Lower bounds from smaller clusters, for charges (+2, −2, +3, −3) of masses (2, 2, 1, 1)

Four point charges move in continuous three-dimensional space, with H = Σ pᵢ²/2mᵢ + Σᵢ<ⱼ qᵢqⱼ/rᵢⱼ and ħ = 1. Particles 1 to 4 have charges +2, −2, +3, −3 and masses 2, 2, 1, 1. E is the bottom of the spectrum, at zero total momentum. Labels such as 12 name groups of particles. Bound E by splitting H.

Bounds are rounded outwards (lower ones down, upper ones up). Gaps, and percentages of them, come from the printed numbers.

If H is split into pieces, E is at least the sum of their ground energies. An attraction −g/r with kinetic energy νk²/2, where the momentum k is conjugate to the separation, has the ground energy −g²/(2ν). An isolated pair has ν = 1/mᵢ + 1/mⱼ:
attracting pairs | g | ν | energy alone
12 | 4 | 1 | −8
14, 23 | 6 | 1.5 | −12
34 | 9 | 2 | −20.25

Drop the repulsions (13, 24) and divide each particle's kinetic energy equally among its attractions. Rounded down, the pairs get ν₁₂ = 0.5; ν₁₄ = ν₂₃ = 0.75; ν₃₄ = 1, so E ≥ −½[16/0.5 + 2 × 36/0.75 + 81/1] = −104.500. Better, particle 1 gives 0.48 to 12 and 0.52 to 14; 2 gives 0.48 to 12 and 0.52 to 23; 3 gives 0.46 to 23 and 0.54 to 34; 4 gives 0.46 to 14 and 0.54 to 34. Then ν₁₂ = 0.48; ν₁₄ = ν₂₃ = 0.72; ν₃₄ = 1.08, and E ≥ −½[16/0.48 + 2 × 36/0.72 + 81/1.08] ≥ −104.167.

At zero total momentum p₁ can be eliminated, and any combination Σcₙpₙ with cⱼ − cᵢ = 1 (and c₁ = 0) is conjugate to the separation of i and j. A semidefinite program picks
k₁₂ = p₂ + 0.582p₃ + 0.418p₄, ν₁₂ = 0.666
k₁₄ = 0.376p₂ + 0.569p₃ + p₄, ν₁₄ = 1.053
k₂₃ = −0.376p₂ + 0.624p₃ + 0.193p₄, ν₂₃ = 1.053
k₃₄ = −0.146p₂ − 0.573p₃ + 0.427p₄, ν₃₄ = 1.588
To three decimals, Σνk² is 0.998p₂² + 1.498p₃² + 1.498p₄² + 0.997p₂·p₃ + 0.998p₂·p₄ + 0.999p₃·p₄, and twice the kinetic energy is p₂² + 1.5p₃² + 1.5p₄² + p₂·p₃ + p₂·p₄ + p₃·p₄. Unrounded, the latter minus the former is positive semidefinite. So E ≥ −½[16/0.666 + 2 × 36/1.053 + 81/1.588] ≥ −71.704.

A triple can also keep part of a repulsion. Each takes a positive part of the kinetic form, which fixes its three ν (rounded here, with their shares of the isolated values; the rest of each is spent in triples that lack that pair). Its energy is at least inf (hφ)/φ for its Hamiltonian h and any φ > 0 (Barta). Here log φ is a polynomial of 255 terms in compactified distances, and Bernstein expansions verify the infimum. With optimized shares:
124 (and likewise 123): potential −2/r₁₂ − 1.68/r₁₄ + 1.68/r₂₄, with ν₁₂ = 0.4768 (48%), ν₁₄ = 0.4196 (28%), ν₂₄ = 0.0485 (3.2%). Its pair 12 alone would have −4.195, and the triple is above −4.5529.
234 (and likewise 134): potential −4.32/r₂₃ − 4.5/r₃₄ + 4.32/r₂₄, with ν₂₃ = 1.0164 (68%), ν₃₄ = 0.9933 (50%), ν₂₄ = 0.1275 (8.5%). Its pair 34 alone would have −10.19, and the triple is above −11.0413.
So E ≥ −2 × 4.5529 − 2 × 11.0413 ≥ −31.189.

From above, 200 correlated Gaussians give E ≤ −28.444, in ball arithmetic. Relative to that energy:
pieces | E ≥ | gap | seconds
pairs, equal shares | −104.500 | 267% | –
pairs, tuned shares | −104.167 | 266% | –
pairs, mixed momenta | −71.704 | 152% | 0.02
triples | −31.189 | 9.7% | 37
Thus −31.189 ≤ E ≤ −28.444, from the row for triples. Triples close 94% of the gap that pairs leave.

The rest is uncertified. The triples' own trial energies add up to −31.086, so up to about 3.8% of their gap comes from bounding them, and the rest from the splitting. With the repulsions dropped, the best triples would give about −69.7. In the Gaussian state the repulsion is 18.8 (13, 24), or 43% of the pairs' gap of 43.260. Each triple's mean in that state exceeds its bound. The last column is the loss, relative to |E|, of the best splitting without that triple and its copies.
triple | mean | excess, over all copies | loss without it
124 (×2) | −4.0976 | 0.9106 | 10%
234 (×2) | −10.1249 | 1.8328 | 73%

The relaxations' optimal ⟨1/r⟩, beside the Gaussian state's:
pairs | coupling | pairs' optimum | triples' optimum | Gaussians
12 | −4 | 6.01 | 3.5 | 3.59
13, 24 | +6 | dropped | 1.8 | 1.57
14, 23 | −6 | 5.70 | 3.0 | 2.01
34 | −9 | 5.67 | 3.7 | 4.15